Ground-state bootstrap of a pair of quartic oscillators

On the whole of ℝ², with ħ = 1, H = ½(p_x² + p_y²) + V and
  V = 0.25(x⁴ + y⁴) + 0.25(x² − y²)².
Bound the ground energy E₀ on both sides.

Bounds, including derived ones, are rounded outwards (lower ones down, upper ones up). Widths, growth factors and percentages come from the printed numbers, and keep two significant digits.

Expanded, V = 0.5x⁴ − 0.5x²y² + 0.5y⁴. The ground state is invariant under y → −y, x → −x and (x, y) → (y, x). The partial derivatives of V are
  V_x = 2x³ − xy²
  V_y = −x²y + 2y³
Stationarity, ⟨[H, O]⟩ = 0, gives
  O = xp_x: ⟨p_x²⟩ = 2⟨x⁴⟩ − ⟨x²y²⟩
So E₀ = ⟨ε⟩, with ε = 1.5x⁴ − 1.5x²y² + 1.5y⁴.

Every state has ⟨O†O⟩ ≥ 0, and the ground state also has ⟨O†[H, O]⟩ ≥ 0, as O cannot lower its energy. For O = ∂_x + W, with a polynomial W, these are ⟨P⟩ ≥ 0 and ⟨N⟩ ≥ 0, where
  P = xV_x + W² − W_x, N = ½V_xx − 2WV_x + 0.5|∇W|², and likewise in the other variables.

From below:
  O = ∂_x + 0.8x: P₁ = 2x⁴ − x²y² + 0.64x² − 0.8
  O = ∂_y + 0.8y: P₂ = −x²y² + 2y⁴ + 0.64y² − 0.8
  ε − 0.5P₁ − 0.5P₂ = 0.5x⁴ − 0.5x²y² + 0.5y⁴ − 0.32x² − 0.32y² + 0.8
This equals 0.58 + vᵀGv, where the positive pivots of G's Gaussian elimination show that it is a sum of squares:
  v = (y², x², 1), G = [0.5, −0.25, −0.16; −0.25, 0.5, −0.16; −0.16, −0.16, 0.22], pivots ≈ 0.50, 0.38, 0.015
Hence E₀ ≥ 0.58.

From above:
  O = ∂_x + 2.3x: N₃ = −9.2x⁴ + 4.6x²y² + 3x² − 0.5y² + 2.645
  O = ∂_y + 2.3y: N₄ = 4.6x²y² − 9.2y⁴ − 0.5x² + 3y² + 2.645
  −ε − 0.2N₃ − 0.2N₄ = 0.34x⁴ − 0.34x²y² + 0.34y⁴ − 0.5x² − 0.5y² − 1.058
This equals −1.82 + vᵀGv:
  v = (y², x², 1), G = [0.34, −0.17, −0.25; −0.17, 0.34, −0.25; −0.25, −0.25, 0.762], pivots ≈ 0.34, 0.26, 0.027
Hence E₀ ≤ 1.82.

From below:
  O = ∂_x + 0.838x + 0.436x³ − 0.233xy²: P₅ = 0.190096x⁶ − 0.203176x⁴y² + 0.054289x²y⁴ + 2.730736x⁴ − 1.390508x²y² − 0.605756x² + 0.233y² − 0.838
  O = ∂_x + 0.846x + 0.433x³ − 0.244xy²: N₆ = −1.732x⁶ + 1.842x⁴y² − 0.488x²y⁴ − 2.5402995x⁴ + 1.494116x²y² + 0.029768y⁴ + 4.098954x² − 0.706424y² + 0.357858
  O = ∂_y + 0.838y − 0.233x²y + 0.436y³: P₇ = 0.054289x⁴y² − 0.203176x²y⁴ + 0.190096y⁶ − 1.390508x²y² + 2.730736y⁴ + 0.233x² − 0.605756y² − 0.838
  O = ∂_y + 0.846y − 0.244x²y + 0.433y³: N₈ = −0.488x⁴y² + 1.842x²y⁴ − 1.732y⁶ + 0.029768x⁴ + 1.494116x²y² − 2.5402995y⁴ − 0.706424x² + 4.098954y² + 0.357858
  ε − 0.61P₅ − 0.067N₆ − 0.61P₇ − 0.067N₈ = 0.00008544x⁶ + 0.00010307x⁴y² + 0.00010307x²y⁴ + 0.00008544y⁶ + 0.0024566505x⁴ − 0.003791784x²y² + 0.0024566505y⁴ + 0.00008165x² + 0.00008165y² + 0.974407028
This equals 0.974 + 0.00008544y⁶ + Σ vᵀGv:
  v = (y², x², 1), G = [0.0024566505, −0.001895892, 0.000040825; −0.001895892, 0.0024566505, 0.000040825; 0.000040825, 0.000040825, 0.000407028], pivots ≈ 0.0025, 9.9×10⁻⁴, 4.0×10⁻⁴
  v = (xy², x³), G = [0.00010307, 0.000051535; 0.000051535, 0.00008544], pivots ≈ 1.0×10⁻⁴, 6.0×10⁻⁵
Hence E₀ ≥ 0.974.

Give weight 1 to x and y and weight 2 to each momentum. Both conditions, for all O up to a total weight, and stationarity, for products of two such O, form a semidefinite program in the moments. Its least and greatest ⟨H⟩ bound E₀, and its duals are checked exactly. The width between the bounds is relative to the zero-point energy, E₀ − min V ≈ 0.987.

constraints | free moments | lower | upper | width | seconds
⟨V⟩ with position moments only | 3 | 0 | none | — | 0.02
weight 2, without ⟨O†[H, O]⟩ ≥ 0 | 3 | 0.595 | none | — | 0.02
weight 2 (8 operators) | 3 | 0.595 | 1.741 | 1.2 | 0.04
weight 3 (16 operators) | 6 | 0.9813 | 1.043 | 0.063 | 0.05
weight 4 (30 operators) | 10 | 0.986640 | 0.9881 | 0.0015 | 0.07
weight 5 (50 operators) | 15 | 0.98671912 | 0.9867242 | 5.1×10⁻⁶ | 0.1
weight 6 (80 operators) | 21 | 0.986719604 | 0.986719639 | 3.5×10⁻⁸ | 0.4

Trial states give E₀ ≤ 0.9897 (Hartree product) and E₀ ≤ 0.986719610 (44 oscillator states a variable). The bootstrap's upper bound passes the first at weight 4.

With constraints left out at weight 4, each bound's distance from the opposite end of the best interval, [0.986719604, 0.986719610], grows by the factor in brackets:

restriction | lower | upper
no product of two momenta | 0.98636 (×4.5) | 0.9885 (×1.3)
no O above weight 2 mixes variables | 0.9829 (×48) | 1.005 (×13)
⟨O†O⟩ only without momenta | 0.676 (×3900) | 1.132 (×110)
⟨O†[H, O]⟩ ≥ 0 only to weight 3, stationarity kept | 0.9813 (×68) | 1.043 (×41)
⟨O†O⟩ only to weight 3 | 0.9817 (×63) | 1.010 (×17)

The same constraints bound other means. The further columns are uncertified.

mean of | certified at weight 4 | a loose optimum at weight 2, without ⟨O†[H, O]⟩ ≥ 0 | Hartree product state
x² | [0.3923, 0.3948] | 0.63 | 0.39
x²y² | [0.1660, 0.1687] | 0.40 | 0.15
x⁴ | [0.4122, 0.4134] | 0.40 | 0.41
p_x² | [0.65776, 0.65873] | 0.40 | 0.66

O = x − 0.07x³ + 0.05xy² has zero mean, ⟨O[H, O]⟩ ≤ 0.446 and ⟨O²⟩ ≥ 0.3535, so E₁ − E₀ ≤ 1.262 (diagonalization gives 1.252). The variance of x is at least 0.392, so the dipole sum rule makes its polarizability at least 4 × 0.392² ≥ 0.614. A Gaussian with variances 0.37 and 0.37 gives E₀ ≤ 1.0180, above the best upper bound by 3.2% of the zero-point energy.